A biaxial molecular magnet of spin 12 in a field along its easy axis: bounds from sums of squares

A giant spin has the anisotropy D S_z² + E′(S_x² − S_y²), with D = 1 and E′ = −0.1, so that x is its easy axis and z its hard one. The Zeeman field is (25, 0, 0). On the 25 states of S = 12, with [S_x, S_y] = iS_z,
H = −0.1 S_x² + 0.1 S_y² + S_z² − 25 S_x.
Bound the lowest eigenvalue E.

Bounds are rounded outwards (lower ones down, upper ones up). Gaps and percentages come from the printed numbers, unless stated otherwise.

A coherent state along the unit vector n has ⟨S_x²⟩ = 138 n_x² + 6, so ⟨H⟩ = −13.8 n_x² + 13.8 n_y² + 138 n_z² − 300 n_x + 6. At n = (1, 0, 0), E ≤ −307.800. At the unrounded minimum the curvatures of ⟨H⟩/S are 29.60 and 50.30, so harmonic fluctuations would lower its −307.8000 by (√50.30 − √29.60)²/4, to −308.4820 (uncertified). With m the projection on the unrounded best n, the states m = 11 and 10 lie 40.0 and 78.6 above m = 12, and |⟨12|H|10⟩| ≈ 7.48. Mixing m ≥ 10 gives E ≤ −308.5047, m ≥ 8 gives E ≤ −308.5213 and m ≥ 4 gives E ≤ −308.5216.

Berezin–Lieb. H is an integral over coherent-state projectors, which resolve the identity, of a function found by S_x → 13 n_x and S_x² → 13·13.5 n_x² − 6.5. So E is at least that function's minimum on the sphere. The function is −17.55 n_x² + 17.55 n_y² + 175.5 n_z² − 325 n_x − 6.5. Adding 180.765 (n² − 1) and completing squares, E ≥ −6.5 − 180.765 − 162.5²/163.215 ≥ −349.054.

Real squares. Adding 1.1 times the Casimir S_x² + S_y² + S_z² = 156 gives H + 171.6 = S_x² + 1.2 S_y² + 2.1 S_z² − 25 S_x. Completing each square, E ≥ −171.6 − 12.5² ≥ −327.850. Equality would need the sharp values S_x = 12.5, S_y = 0 and S_z = 0, against ΔS_y ΔS_z ≥ |⟨S_x⟩|/2 = 6.25.

Complex squares are positive too, and bring in the commutators:
A = 0.978 S_x − 11.71775, A†A = 0.956484 S_x² − 22.919919 S_x + 137.3056650625,
B = 2.078 S_z − 1.5645 iS_y, B†B = 2.44766025 S_y² + 4.318084 S_z² − 3.251031 S_x.
With 1.078 times the Casimir,
H + 168.168 = 0.978 S_x² + 1.178 S_y² + 2.078 S_z² − 25 S_x = A†A/0.978 + B†B/2.078 + r S_y² − 11.71775²/0.978,
where r = 1.178 − 1.5645²/2.078 ≈ 0.00011 > 0. So E ≥ −168.168 − 11.71775²/0.978 ≥ −308.563.

Diagonalization gives E ≤ −308.521613, which is about 0.722 below the best coherent state's −307.8000. Gaps are shares of that 0.722. The ground state's unrounded moments give ⟨A†A/0.978⟩ ≈ 0.038, ⟨B†B/2.078⟩ ≈ 0.0023 and ⟨r S_y²⟩ ≈ 0.00084. The harmonic estimate is too high by 5.5%. The best sums of squares of polynomials of degree d in the spin give these bounds, beside the (uncertified) moments of their dual solutions. Each row has its own certificate, which isn't printed, so d = 1 can beat the rounded squares above.
d | operators | E ≥ | gap | ⟨S_x²⟩ | ⟨S_y²⟩ | ⟨S_z²⟩ | ⟨S_x⟩ | time
1 | 4 | −308.561484 | 5.5% | 143.53 | 7.96 | 4.51 | 11.98 | 30 ms
2 | 9 | −308.521614 | 0.00014% | 143.58 | 7.84 | 4.58 | 11.98 | 60 ms
exact | – | −308.521614 | – | 143.58 | 7.84 | 4.58 | 11.98 | –

For other spins, with the linear terms multiplied by S/12, the energy, that scale and each method's gap are below. The row S = 12 uses the figures above, and the others unrounded ones.
S | E ≤ | scale | Berezin–Lieb | real squares | d = 1 | d = 2
3 | −18.172 | 0.172 | 6169% | 2716% | 24% | ≤0.01%
6 | −75.655 | 0.356 | 5791% | 2686% | 11% | ≤0.01%
12 | −308.521 | 0.722 | 5614% | 2677% | 5.5% | 0.00014%
24 | −1245.853 | 1.45 | 5533% | 2676% | 2.7% | ≤0.01%
48 | −5006.916 | 2.92 | 5492% | 2676% | 1.4% | ≤0.01%